Local energies for Rydberg atoms with blockade on the Petersen graph

The bonds ⟨ij⟩ are 1–2, 1–5, 1–6, 2–3, 2–7, 3–4, 3–8, 4–5, 4–9, 5–10, 6–8, 6–9, 7–9, 7–10, 8–10. Each atom is 0 or 1 (excited, at energy δ), and bonded atoms are never both excited. Each allowed flip has amplitude −g. Enclose the lowest eigenvalue E₀ for
  (a) g = 3; δ = −1
  (b) g = 1; δ = 1

Bounds are rounded outwards (lower ones down, upper ones up). Percentages come from the rounded numbers as printed.

(a) No off-diagonal element is positive, so by Perron–Frobenius some ground state is nonnegative and has every symmetry. Up to the site permutations (1 2 3 4 9 6)(5 7 8), (1 3)(4 6)(5 8) and (1 10)(2 8)(6 7), the amplitudes (with their weights) are ψ₁ on 0000000000 (1), ψ₂ on 1000000000 (10), ψ₃ on 1010000000 (30), ψ₄ on 1010001000 (10), ψ₅ on 1010000010 (20), ψ₆ on 1010000011 (5). The weight w counts the configurations that share an amplitude. H is symmetric for the squared norm Σ wψ², and ⟨H⟩ = Σ wψ(Hψ)/Σ wψ². On the amplitudes, H acts as
  (Hψ)₁ = −30ψ₂
  (Hψ)₂ = −3ψ₁ − ψ₂ − 18ψ₃
  (Hψ)₃ = −6ψ₂ − 2ψ₃ − 3ψ₄ − 6ψ₅
  (Hψ)₄ = −9ψ₃ − 3ψ₄
  (Hψ)₅ = −9ψ₃ − 3ψ₅ − 3ψ₆
  (Hψ)₆ = −12ψ₅ − 4ψ₆
The row sums are −30, −22, −17, −12, −15, −16, so E₀ ≥ −30 (Gershgorin).

For any positive ψ, the lowest level is a weighted average of the entry-by-entry ratios Hψ/ψ, as the overlap of ψ with that nonnegative ground state shows. So the least ratio is a lower bound (Barta), while ⟨H⟩ is an upper bound. ψ = (5, 3, 2, 2, 2, 2) gives Hψ = (−90, −54, −40, −24, −30, −32), with ratios −18, −18, −20, −12, −15, −16. The least gives E₀ ≥ −20, and ⟨H⟩ = (−450 − 1620 − 2400 − 480 − 1200 − 320)/(25 + 90 + 120 + 40 + 80 + 20) = −1294/75 ≤ −17.2533.

ψ = (10, 6, 4, 3, 3, 3) gives Hψ = (−180, −108, −71, −45, −54, −48), with ratios −18, −18, −17.75, −15, −18, −16. The least gives E₀ ≥ −18, and ⟨H⟩ = (−1800 − 6480 − 8520 − 1350 − 3240 − 720)/(100 + 360 + 480 + 90 + 180 + 45) = −4422/251 ≤ −17.6175.

ψ = (77, 45, 29, 18, 22, 20) gives Hψ = (−1350, −798, −514, −315, −387, −344), with ratios of about −17.53, −17.73, −17.72, −17.5, −17.59, −17.2. The least gives E₀ ≥ −266/15 ≥ −17.7334, and ⟨H⟩ = (−103950 − 359100 − 447180 − 56700 − 170280 − 34400)/(5929 + 20250 + 25230 + 3240 + 9680 + 2000) ≤ −17.6636.

Hence −17.7334 ≤ E₀ ≤ −17.6636, a gap of 0.51% of the trial energy's depth below the best unsymmetrized configuration (at −4). Numerically (uncertified) E₀ ≈ −17.6646, so the lower bound has 99% of the slack.

(b) Now
  (Hψ)₁ = −10ψ₂
  (Hψ)₂ = −ψ₁ + ψ₂ − 6ψ₃
  (Hψ)₃ = −2ψ₂ + 2ψ₃ − ψ₄ − 2ψ₅
  (Hψ)₄ = −3ψ₃ + 3ψ₄
  (Hψ)₅ = −3ψ₃ + 3ψ₅ − ψ₆
  (Hψ)₆ = −4ψ₅ + 4ψ₆
The row sums are −10, −6, −3, 0, −1, 0, so E₀ ≥ −10.

ψ = (4, 2, 1, 1, 1, 1) gives Hψ = (−20, −8, −5, 0, −1, 0), with ratios −5, −4, −5, 0, −1, 0. The least gives E₀ ≥ −5, and ⟨H⟩ = (−80 − 160 − 150 − 20)/(16 + 40 + 30 + 10 + 20 + 5) = −410/121 ≤ −3.3884.

ψ = (14, 6, 3, 2, 2, 1) gives Hψ = (−60, −26, −12, −3, −4, −4), with ratios of about −4.29, −4.33, −4, −1.5, −2, −4. The least gives E₀ ≥ −13/3 ≥ −4.3334, and ⟨H⟩ = (−840 − 1560 − 1080 − 60 − 160 − 20)/(196 + 360 + 270 + 40 + 80 + 5) = −1240/317 ≤ −3.9116.

ψ = (74, 30, 13, 6, 6, 3) gives Hψ = (−300, −122, −52, −21, −24, −12), with ratios of about −4.05, −4.07, −4, −3.5, −4, −4. The least gives E₀ ≥ −61/15 ≥ −4.0667, and ⟨H⟩ = (−22200 − 36600 − 20280 − 1260 − 2880 − 180)/(5476 + 9000 + 5070 + 360 + 720 + 45) ≤ −4.0346.

Hence −4.0667 ≤ E₀ ≤ −4.0346, a gap of 0.80% of the trial energy's depth below the best unsymmetrized configuration (at 0). Numerically E₀ ≈ −4.0357, so the lower bound has 97% of the slack.